A Lovász matrix for seven Pauli strings on three qubits

Each site has a spin ½ with Pauli matrices X, Y, Z, and a string is a product of these. Enclose the lowest eigenvalue E₀ of
  (a) H = X₁ + Z₂ − X₁X₂ − X₁Z₃ − Z₂X₃ − X₁X₂Y₃ + X₁Y₂Y₃
  (b) H = 4X₁ + 2Z₂ + 4X₁X₂ − 4X₁Z₃ − 2Z₂X₃ − 4X₁X₂Y₃ + X₁Y₂Y₃

Bounds are rounded outwards (lower ones down, upper ones up). Percentages come from the rounded numbers as printed.

(a) These terms anticommute:
  Z₂ with X₁X₂, X₁X₂Y₃, X₁Y₂Y₃
  X₁X₂ with Z₂X₃, X₁Y₂Y₃
  X₁Z₃ with Z₂X₃, X₁X₂Y₃, X₁Y₂Y₃
  X₁X₂Y₃ with X₁Y₂Y₃
On any set of mutually anticommuting strings P, Σ⟨P⟩² ≤ 1, because the operator Σ⟨P⟩P has the mean Σ⟨P⟩² and squares to that same number. These inequalities can be added with weights. The weighted sets
  3 × {X₁}
  2 × {X₁X₂, Z₂X₃}
  2 × {X₁Z₃, Z₂X₃}
  3 × {Z₂, X₁X₂, X₁Y₂Y₃}
  2 × {Z₂, X₁X₂Y₃, X₁Y₂Y₃}
  3 × {X₁Z₃, X₁X₂Y₃, X₁Y₂Y₃}
add up to 3⟨X₁⟩² + 5⟨Z₂⟩² + 5⟨X₁X₂⟩² + 5⟨X₁Z₃⟩² + 4⟨Z₂X₃⟩² + 5⟨X₁X₂Y₃⟩² + 8⟨X₁Y₂Y₃⟩² ≤ 15. By Cauchy–Schwarz, with each squared coupling divided by its coefficient in that sum,
  ⟨H⟩² ≤ 15·(1/3 + 1/5 + 1/5 + 1/5 + 1/4 + 1/5 + 1/8) = 181/8,
so E₀ ≥ −4.7566.

The strings X₁X₂, Z₂, X₁X₂Y₃, X₁Z₃, Z₂X₃ form an odd cycle in which only neighbours anticommute, so such sets need not be optimal. Write H = Σ hₖPₖ, in the order of H's terms. For a real symmetric N ⪰ 0, the operator Σ NₖₗPₖPₗ is a sum of squares, and the entries of anticommuting pairs drop out of it. With Nₖₗ = −4hₖhₗ for commuting pairs, take N =
  [15, −4, 4, 4, 4, 4, −4]
  [−4, 7, −4, 4, 4, −2, 4]
  [4, −4, 8, −4, 3, −4, 0]
  [4, 4, −4, 7, 3, 3, 0]
  [4, 4, 3, 3, 10, −4, 4]
  [4, −2, −4, 3, −4, 7, −4]
  [−4, 4, 0, 0, 4, −4, 4]
It is positive semidefinite, since
  xᵀNx = 4(−x₁ + x₂ + x₅ − x₆ + x₇)² + (1/3)(3x₂ − 4x₃ + 4x₄ + 2x₆)² + (1/15)(−4x₃ + x₄ + 5x₆)² + (1/6)(8x₁ + 3x₃ + 3x₄ + 6x₅)² + (1/3)x₁² + (1/10)(x₃ + x₄)².
All cross terms cancel in 4H² + Σ NₖₗPₖPₗ = 4·7 + 58. So H² ≤ 43/2 and E₀ ≥ −√86/2 ≥ −4.6369.

For an upper bound, take the state (unnormalized, with Z = 1 on ↑):
  (1 − i)|↑↑↑⟩ + (3 − i)|↑↑↓⟩ + (2 + i)|↑↓↑⟩ − 5|↑↓↓⟩ + (−1 + i)|↓↑↑⟩ + (−3 + i)|↓↑↓⟩ + (−2 − i)|↓↓↑⟩ + 5|↓↓↓⟩ on sites 1, 2 and 3, with ⟨X₁⟩ = −1, ⟨Z₂⟩ = −3/7, ⟨X₁X₂⟩ = ⟨X₁Z₃⟩ = ⟨Z₂X₃⟩ = 2/3, ⟨X₁X₂Y₃⟩ = 10/21, ⟨X₁Y₂Y₃⟩ = −10/21
This gives ⟨H⟩ = −1 − 3/7 − 2/3 − 2/3 − 2/3 − 10/21 − 10/21 = −92/21 ≤ −4.3809.

Hence −4.6369 ≤ E₀ ≤ −4.3809, a gap of 5.8% of the trial energy's depth below the spectrum's mean (at 0). Numerically (uncertified) E₀ ≈ −4.4142, so the lower bound has 87% of the slack.

(b) The weighted sets
  3 × {X₁}
  2 × {X₁X₂, Z₂X₃}
  2 × {Z₂, X₁X₂, X₁Y₂Y₃}
  4 × {X₁Z₃, X₁X₂Y₃, X₁Y₂Y₃}
add up to 3⟨X₁⟩² + 2⟨Z₂⟩² + 4⟨X₁X₂⟩² + 4⟨X₁Z₃⟩² + 2⟨Z₂X₃⟩² + 4⟨X₁X₂Y₃⟩² + 6⟨X₁Y₂Y₃⟩² ≤ 11. By Cauchy–Schwarz,
  ⟨H⟩² ≤ 11·(16/3 + 4/2 + 16/4 + 16/4 + 4/2 + 16/4 + 1/6) = 473/2,
so E₀ ≥ −√946/2 ≥ −15.3786.

With Nₖₗ = −2hₖhₗ for commuting pairs, take N =
  [88, −16, −32, 32, 16, 32, −8]
  [−16, 23, 22, 16, 8, −2, 5]
  [−32, 22, 67, 32, −22, 32, −1]
  [32, 16, 32, 52, 2, 41, −3]
  [16, 8, −22, 2, 24, −16, 4]
  [32, −2, 32, 41, −16, 52, −9]
  [−8, 5, −1, −3, 4, −9, 3]
It is positive semidefinite, since
  xᵀNx = (1/3)(−8x₁ + 5x₂ − x₃ − 3x₄ + 4x₅ − 9x₆ + 3x₇)² + (8/75)(25x₁ − x₂ − 13x₃ + 9x₄ + 10x₅ + 3x₆)² + (1/50)(6x₂ − 17x₃ − 9x₄ + 20x₅ − 18x₆)² + (1/8650)(346x₂ + 608x₃ + 576x₄ + 387x₆)² + (1/14878)(43x₃ − 23x₄ − 56x₆)² + (1/258)(2x₄ + 3x₆)² + (1/3)x₄².
All cross terms cancel in 2H² + Σ NₖₗPₖPₗ = 2·73 + 309. So H² ≤ 455/2 and E₀ ≥ −√910/2 ≥ −15.0832.

For an upper bound, take the state:
  −2i|↑↑↑⟩ + (−4 − i)|↑↑↓⟩ + (1 − 2i)|↑↓↑⟩ − 6|↑↓↓⟩ + 2i|↓↑↑⟩ + (4 + i)|↓↑↓⟩ + (−1 + 2i)|↓↓↑⟩ + 6|↓↓↓⟩ on sites 1, 2 and 3, with ⟨X₁⟩ = −1, ⟨Z₂⟩ = −10/31, ⟨X₁X₂⟩ = −28/31, ⟨X₁Z₃⟩ = 22/31, ⟨Z₂X₃⟩ = 8/31, ⟨X₁X₂Y₃⟩ = 21/31, ⟨X₁Y₂Y₃⟩ = 2/31
This gives ⟨H⟩ = 4·(−1) + 2·(−10/31) + 4·(−28/31) − 4·(22/31) − 2·(8/31) − 4·(21/31) + 2/31 = −442/31 ≤ −14.2580.

Hence −15.0832 ≤ E₀ ≤ −14.2580, a gap of 5.8% of the trial energy's depth below the spectrum's mean (at 0). Numerically E₀ ≈ −14.2872, so the lower bound has 96% of the slack.